Completing the square for a linear-plus-quadratic potential in two dimensions

(a) A particle in two dimensions has H = −∇² + V with V = 9r² + r (ħ²/2m = 1). E₀ is its lowest energy. Bound E₀ from below by factorizing H, and from above by a trial state.
(b) E₀ is its lowest energy with angular momentum ℓ = 2. The rest is as in (a).
(c) E₀ is its lowest energy with angular momentum ℓ = 3. The rest is as in (a).

Bounds are rounded outwards (lower ones down, upper ones up). Gaps, and the percentages by which bounds miss, come from the rounded numbers as printed.

(a) The ground state has no node, so work among radial states. Here ∇²ψ = ψ″ + ψ′/r, with weight r.

For real W(r), integrating ‖ψ′ + Wψ‖² by parts gives H = A†A + U, with A = d/dr + W and U = V + div W − W², where div W = W′ + W/r (it is enough to treat ψ that vanish near r = 0). As A†A ≥ 0, E₀ ≥ inf U, and a number lies under U if the difference can be written with no negative term.

With W = ar, U = (9 − a²)r² + r + 2a, and inf U is largest near a = 3.00. For W = 3r,
  div W = 6 and W² = 9r²
  U = r + 6
  U − 6 = r ≥ 0
so E₀ ≥ 6.

With W = br + a, U = (9 − b²)r² + (1 − 2ab)r + 2b − a² + a/r, and inf U is largest near a = 0.0806 and b = 3.00. For W = 3r + 1/12,
  div W = 6 + 1/(12r) and W² = 9r² + r/2 + 1/144
  U = r/2 + 863/144 + 1/(12r)
  r(U − 4603/720) = r²/2 − 2r/5 + 1/12 = (1/2)(r − 2/5)² + 1/300 ≥ 0
so E₀ ≥ 4603/720 > 6.39305.

Upper bound. The mean energy of any trial state is at least E₀. The state ψ = e^(−a²r²/2) has ⟨rⁿ⁺²⟩/⟨rⁿ⟩ = (n + 2)/(2a²) and ⟨r⟩ = √π/(2a), and kinetic energy a². So ⟨H⟩ = a² + 9/a² + √π/(2a), which has a minimum near a = 1.77, and a = 44/25 gives E₀ ≤ 1936/625 + 5625/1936 + 25√π/88 < 6.50662.

So 6.39305 ≤ E₀ ≤ 6.50662, a gap of 1.7% of the zero-point energy. Numerically (uncertified) E₀ ≈ 6.506124. On the same scale the lower bounds 6.00000 and 6.39305 miss it by 7.8% and 1.7%, and the upper by 0.0076%. In the numerical state, and for the last W, ⟨A†A⟩ makes up 1% of E₀ − 4603/720 and ⟨U − 4603/720⟩ the other 99%.

(b) Writing ψ = r²e^(2iθ)f(r) makes f a radial function in 6 dimensions, with ∇²f = f″ + 5f′/r and weight r⁵.

For real W(r), integrating ‖f′ + Wf‖² by parts gives H = A†A + U, with A = d/dr + W and U = V + div W − W², where div W = W′ + 5W/r (it is enough to treat f that vanish near r = 0).

With W = ar, U = (9 − a²)r² + r + 6a, and inf U is largest near a = 3.00. For W = 3r,
  div W = 18 and W² = 9r²
  U = r + 18
  U − 18 = r ≥ 0
so E₀ ≥ 18.

With W = br + a, U = (9 − b²)r² + (1 − 2ab)r + 6b − a² + 5a/r, and inf U is largest near a = 0.0820 and b = 3.00. For W = 3r + 1/12,
  div W = 18 + 5/(12r) and W² = 9r² + r/2 + 1/144
  U = r/2 + 2591/144 + 5/(12r)
  r(U − 29941/1584) = r²/2 − 10r/11 + 5/12 = (1/2)(r − 10/11)² + 5/1452 ≥ 0
so E₀ ≥ 29941/1584 > 18.90214.

Upper bound. The state f = e^(−a²r²/2) has ⟨rⁿ⁺²⟩/⟨rⁿ⟩ = (n + 6)/(2a²) and ⟨r⟩ = 15√π/(16a), and kinetic energy 3a². So ⟨H⟩ = 3a² + 27/a² + 15√π/(16a), which has a minimum near a = 1.75, and a = 7/4 gives E₀ ≤ 147/16 + 432/49 + 15√π/28 < 18.95336.

So 18.90214 ≤ E₀ ≤ 18.95336, a gap of 0.27% of the height above the bottom of the well. Numerically (uncertified) E₀ ≈ 18.952954. On the same scale the lower bounds 18.00000 and 18.90214 miss it by 5.0% and 0.27%, and the upper by 0.0021%. In the numerical state, and for the last W, ⟨A†A⟩ makes up under 1% of E₀ − 29941/1584 and ⟨U − 29941/1584⟩ the rest.

(c) Writing ψ = r³e^(3iθ)f(r) makes f a radial function in 8 dimensions, with ∇²f = f″ + 7f′/r and weight r⁷.

For real W(r), integrating ‖f′ + Wf‖² by parts gives H = A†A + U, with A = d/dr + W and U = V + div W − W², where div W = W′ + 7W/r (it is enough to treat f that vanish near r = 0).

With W = ar, U = (9 − a²)r² + r + 8a, and inf U is largest near a = 3.00. For W = 3r,
  div W = 24 and W² = 9r²
  U = r + 24
  U − 24 = r ≥ 0
so E₀ ≥ 24.

With W = br + a, U = (9 − b²)r² + (1 − 2ab)r + 8b − a² + 7a/r, and inf U is largest near a = 0.0823 and b = 3.00. For W = 3r + 1/12,
  div W = 24 + 7/(12r) and W² = 9r² + r/2 + 1/144
  U = r/2 + 3455/144 + 7/(12r)
  r(U − 46931/1872) = r²/2 − 14r/13 + 7/12 = (1/2)(r − 14/13)² + 7/2028 ≥ 0
so E₀ ≥ 46931/1872 > 25.0699.

Upper bound. The state f = e^(−a²r²/2) has ⟨rⁿ⁺²⟩/⟨rⁿ⟩ = (n + 8)/(2a²) and ⟨r⟩ = 35√π/(32a), and kinetic energy 4a². So ⟨H⟩ = 4a² + 36/a² + 35√π/(32a), which has a minimum near a = 1.75, and a = 7/4 gives E₀ ≤ 49/4 + 576/49 + 5√π/8 = 4705/196 + 5√π/8 < 25.1129.

So 25.0699 ≤ E₀ ≤ 25.1129, a gap of 0.17% of the height above the bottom of the well. Numerically (uncertified) E₀ ≈ 25.11273. On the same scale the lower bounds 24.0000 and 25.0699 miss it by 4.4% and 0.17%, and the upper by 0.00068%. In the numerical state, and for the last W, ⟨A†A⟩ makes up under 1% of E₀ − 46931/1872 and ⟨U − 46931/1872⟩ the rest.